Model of an ion on its carrier and first blue sideband: lowest level of a sector

A doublet (σz = ±1, σ₊ = σ₋† = |↑⟩⟨↓|) couples to an untruncated oscillator a. In units of a's quantum,
H = a†a + 1.5σz + 0.25(σ₊ + σ₋) + 0.6(a†σ₊ + aσ₋).
Enclose the lowest energy E among the states that H connects to |0,↑⟩ (no quanta).

Bounds are rounded outwards (lower ones down, upper ones up). Gaps, misses and percentage errors come from the printed numbers.

aσ₋ annihilates |0,↑⟩, and σ₋ and a†σ₊ alternately generate |0,↑⟩, |0,↓⟩, |1,↑⟩, |1,↓⟩, |2,↑⟩, …. In this chain d(n) = ⟨n|H|n⟩ and β(n) = ⟨n−1|H|n⟩², counting sites from 0.
|j,↑⟩: d(2j) = j + 1.5, β(2j) = 0.36j.
|j,↓⟩: d(2j+1) = j − 1.5, β(2j+1) = 0.0625.
Thus d = 1.5, −1.5, 2.5, −0.5, 3.5, 0.5, 4.5, 1.5, … and β = 0, 0.0625, 0.36, 0.0625, 0.72, 0.0625, 1.08, 0.0625, ….

For any weight q > 0, a link can lower the energy by at most qψ(n)² + (β/q)ψ(n−1)², by a completed square. So H ≥ diag R, with R(n) = d(n) − q(n) − β(n+1)/q(n+1) and q(0) = 0. The weights q(2j) = j and q(2j+1) = 0.02 give
R(2j) = j + 1.5 − j − 3.125 = −1.625,
R(2j+1) = j − 1.5 − 0.02 − 0.36 = j − 1.88.
So R = −1.625, −1.88, −1.625, −0.88, −1.625, … and E ≥ R(1) = −1.88.

Now keep sites 0 to 4 exact. For the tail, q(2j) = 0.9j and q(2j+1) = 0.625 give
R(2j) = j + 1.5 − 0.9j − 0.1 = 0.1j + 1.4,
R(2j+1) = j − 1.5 − 0.625 − 0.4 = j − 2.525.
Beyond site 4, R(n) ≥ R(5) = −0.525 ≥ x = −1.6093, so there the pivots of H − x, eliminated inwards by p(n) = d(n) − x − β(n+1)/p(n+1), are at least q(n). From q(5) = 0.625, rounding down:
p(4): 5.1093 − 0.0625/0.625 → 5.0093
p(3): 1.1093 − 0.72/5.0093 → 0.9655
p(2): 4.1093 − 0.0625/0.9655 → 4.0445
p(1): 0.1093 − 0.36/4.0445 → 0.0202
p(0): 3.1093 − 0.0625/0.0202 → 0.0152
All are positive, so E ≥ −1.6093. The state ψ = (8, −100, 15, −4, 1) has Σψ² = 10306 and Σdψ² = 96 − 15000 + 562.5 − 8 + 3.5 = −14346, and the links subtract 2(800√0.0625 + 1500√0.36 + 60√0.0625 + 4√0.72) ≥ 2236.7, so ⟨H⟩ ≤ (−14346 − 2236.7)/10306 ≤ −1.609.

The coupling lowers the level by S = d(1) − E ≈ 0.109. Each row is a separate certificate, whose pivots keep more digits than the worked ones.
last site kept | lower (pivots) | upper (chain cut there) | gap/S | time
1 | −1.92 | −1.52 | 3.7 | 3 ms
2 | −1.6099 | −1.6077 | 0.020 | 3 ms
3 | −1.60962 | −1.60893 | 0.0063 | 3 ms
4 | −1.6091148 | −1.6091107 | 3.8e-5 | 3 ms
5 | −1.60911218 | −1.60911189 | 2.7e-6 | 3 ms
6 | −1.6091120050 | −1.6091120030 | 1.8e-8 | 3 ms

The bound −1.88 misses by 249% of S, of which 3.1% is ⟨R⟩ − R(1) and 96.9% the dropped squares. Uncertified, ⟨a†a⟩ ≈ 0.0229 and ⟨σz⟩ ≈ −0.945.

Second-order perturbation theory about site 1 gives −1.5 − 0.0625/3 − 0.36/4 ≈ −1.61083, which is too low by 1.6% of S.

With the couplings scaled by λ, new round weights, and the miss and S taken from each row's upper bound:
λ | bound from the least R | E | its miss/S
0.25 | −1.52875 | [−1.50692, −1.50691] | 316%
0.5 | −1.5963 | [−1.5276, −1.5275] | 250%
1.5 | −2.373 | [−1.742, −1.741] | 262%
2 | −3.003 | [−1.922, −1.921] | 257%
3 | −4.830 | [−2.421, −2.420] | 262%